The second [3,1]P° level of four electrons on a many-valley donor of charge 10, by projecting the repulsion

In an isotropic effective-mass model, four electrons with spin and valley labels are bound to a fixed charge Z = 10. In the continuum and in effective hartree, H = Σᵢ(pᵢ²/2 − 10/rᵢ) + Σᵢ<ⱼ 1/rᵢⱼ. The sector [3,1]P° has an orbital function of Young symmetry [3,1] (three electrons can share an orbital, but not four), L = 1 and odd parity, with multiplets at E₁ ≤ E₂ ≤ …. Enclose E₂.

Bounds and ranges are rounded outwards (lower ends down, upper ends up), with the blocks' levels rounded down. The shares kept and each step's gap come from the printed numbers.

Without repulsion the orbitals lie at −50/n², and [3,1]P° begins with 1s³2p at −162.5; 1s³3p at −155.556; 1s³4p at −153.125. So E₂ ≥ −155.556. As Z → ∞ the second level becomes 1s³3p. The hydrogenic Slater integrals of 1s³3p, in units of Z, are F⁰ = 5/8 for 1s²; F⁰ = 1783/16384, G¹ = 891/65536 for 1s3p.

For a projector P on pair functions, Cauchy–Schwarz gives 1/r₁₂ ≥ P(P r₁₂ P)⁻¹P (Bazley). With a single function this replaces ⟨1/r₁₂⟩ by 1/⟨r₁₂⟩. At Z = 10 the six pairs of 1s³3p [3,1]P° are:
pair | number | ⟨1/r₁₂⟩ | ⟨r₁₂⟩ | share kept
1s² [2]S | 3 | F⁰ = 6.250 | 0.2188 | 73%
1s3p [1,1]P° | 2 | F⁰ − G¹/3 = 1.043 | 1.264 | 76%
1s3p [2]P° | 1 | F⁰ + G¹/3 = 1.134 | 1.258 | 70%
Summed over pairs, that keeps 16.1 of a repulsion of 22.0.

Let P cover all pairs from 1s, 2p–3p, so that an electron outside this set feels no repulsion. Lower all omitted orbitals of each l to the first of them, written for instance ≥4p (Fox). This comparison Hamiltonian splits into blocks. The inner block, with all four in the set, has 16 states, starting at −142.954 and −139.110. The others have infinitely degenerate levels. Here are the lowest few, one for each symmetry of the core, which is named by its largest component:
1s³ [3]S + ≥4p: −136.211 − 50/16 ≥ −139.336
1s²2p [2,1]P° + ≥2s: −104.029 − 50/4 ≥ −116.529
The first undercuts −139.110, so E₂ ≥ −139.336.

Next we add hydrogenic shells or compact orbitals r^(l+j) exp(−20r), j = 0, 1, …, whose one-electron levels are also replaced by lower bounds. Compact (1,1) means one s and one p in all. At each step E₂ lies above the lesser of the two block columns, and below full CI in the same orbitals, all verified in interval arithmetic. Gaps are relative to 20.757, the best CI energy's rise above −155.556, and times leave out the integrals and the other moves.
step | added | states | inner block's second level | lowest other block | CI | gap | seconds | other moves tried, and their gaps
1 | 1s, 2p–3p | 16 | −139.110 | [3]S + ≥4p at −139.336 | −132.881 | 31% | 0.2 | –
2 | compact (1,1) | 108 | −136.437 | [3]S + ≥4p at −136.659 | −133.235 | 16% | 0.07 | 4p: 25%
3 | compact (2,2,1) | 732 | −135.598 | [3]S + ≥4p at −135.835 | −133.697 | 10% | 0.3 | 4p: 11%
4 | 4p | 1265 | −135.599 | [3]S + ≥5p at −134.709 | −134.597 | 4.8% | 0.3 | compact (3,3,2,1): 7.9%
5 | compact (3,3,2,1) | 5352 | −135.316 | [3]S + ≥5p at −134.457 | −134.729 | 2.8% | 1.5 | 5p: 4.7%; 3d: 4.8%
6 | compact (5,4,3,2) | 18216 | −135.191 | [3]S + ≥5p at −134.355 | −134.780 | 2.0% | 4.4 | 5p: 2.7%; 3d: 2.8%
7 | 5p | 23394 | −135.179 | [3]S + ≥6p at −133.744 | −134.793 | 1.9% | 5.9 | 3d: 2.0%
8 | 6p | 29592 | −135.174 | [3]S + ≥7p at −133.376 | −134.799 | 1.8% | 7.3 | 3d: 1.8%
Step 4 moves the limiting block's ≥4p to ≥5p, worth 50(1/16 − 1/25) = 1.13, and the bound, now set by the inner block, gains 0.236. Thus −135.174 ≤ E₂ ≤ −134.799, from step 8.

These diagnostics are uncertified, and use unrounded values. The last CI state's repulsion of 19.5 comes mainly from the pair symmetries below. The fourth column is the share that the projection misses in each step's own CI state. The last is how far the second inner level, whichever state that then is, falls if this symmetry's repulsion is dropped.
symmetry | pairs | repulsion | missed at steps 1–8 | fall
[2]S | 3.00 | 17.1 | 26%, 6.6%, 3.1%, 3.1%, 2.2%, 1.7%, 1.7%, 1.7% | 17.6
[1,1]P° | 2.00 | 1.51 | 25%, 17%, 9.4%, 1.8%, 0.87%, 0.52%, 0.49%, 0.48% | 1.70
[2]P° | 1.00 | 0.811 | 33%, 20%, 10%, 2.8%, 1.4%, 1.0%, 0.96%, 0.95% | 0.875
In all 0.31 is missed, 95% of it in [2]S pairs, against a last gap of 0.375. Traces aside, the CI state (in brackets, the inner block's) has 2.999 (2.999) s and 1.001 (1.001) p electrons, and in unscreened orbitals it includes 62% (68%) 1s³3p, 30% (24%) 1s³4p, 4.8% (4.6%) 1s³2p and 0.94% (0.64%) 1s³5p.

The [3,1]P° continuum starts at the lowest [3]S level of three electrons, which a separate calculation puts in [−132.06, −132.05]. So E₂ is bound by 2.73 to 3.13. Step 8's other eigenvalues put E₁ in [−138.727, −138.325]. With the inner block's next level in place of its second, the lower bound on E₃ first clears −134.799 at step 4, with −134.709, and reaches −133.939 at step 8, which proves E₃ − E₂ ≥ 0.860.

Beyond first order, Δ = E₂ + (14/9)Z² − 2.19695Z lies in [−1.588, −1.212]. Projection and CI at other charges give:
Z = 6 (1s, 2p–6p + 14 compact): E₂ in [−44.228, −44.057], Δ in [−1.410, −1.238]
Z = 18 (1s, 2p–6p + 14 compact): E₂ in [−466.429, −465.621], Δ in [−1.975, −1.166]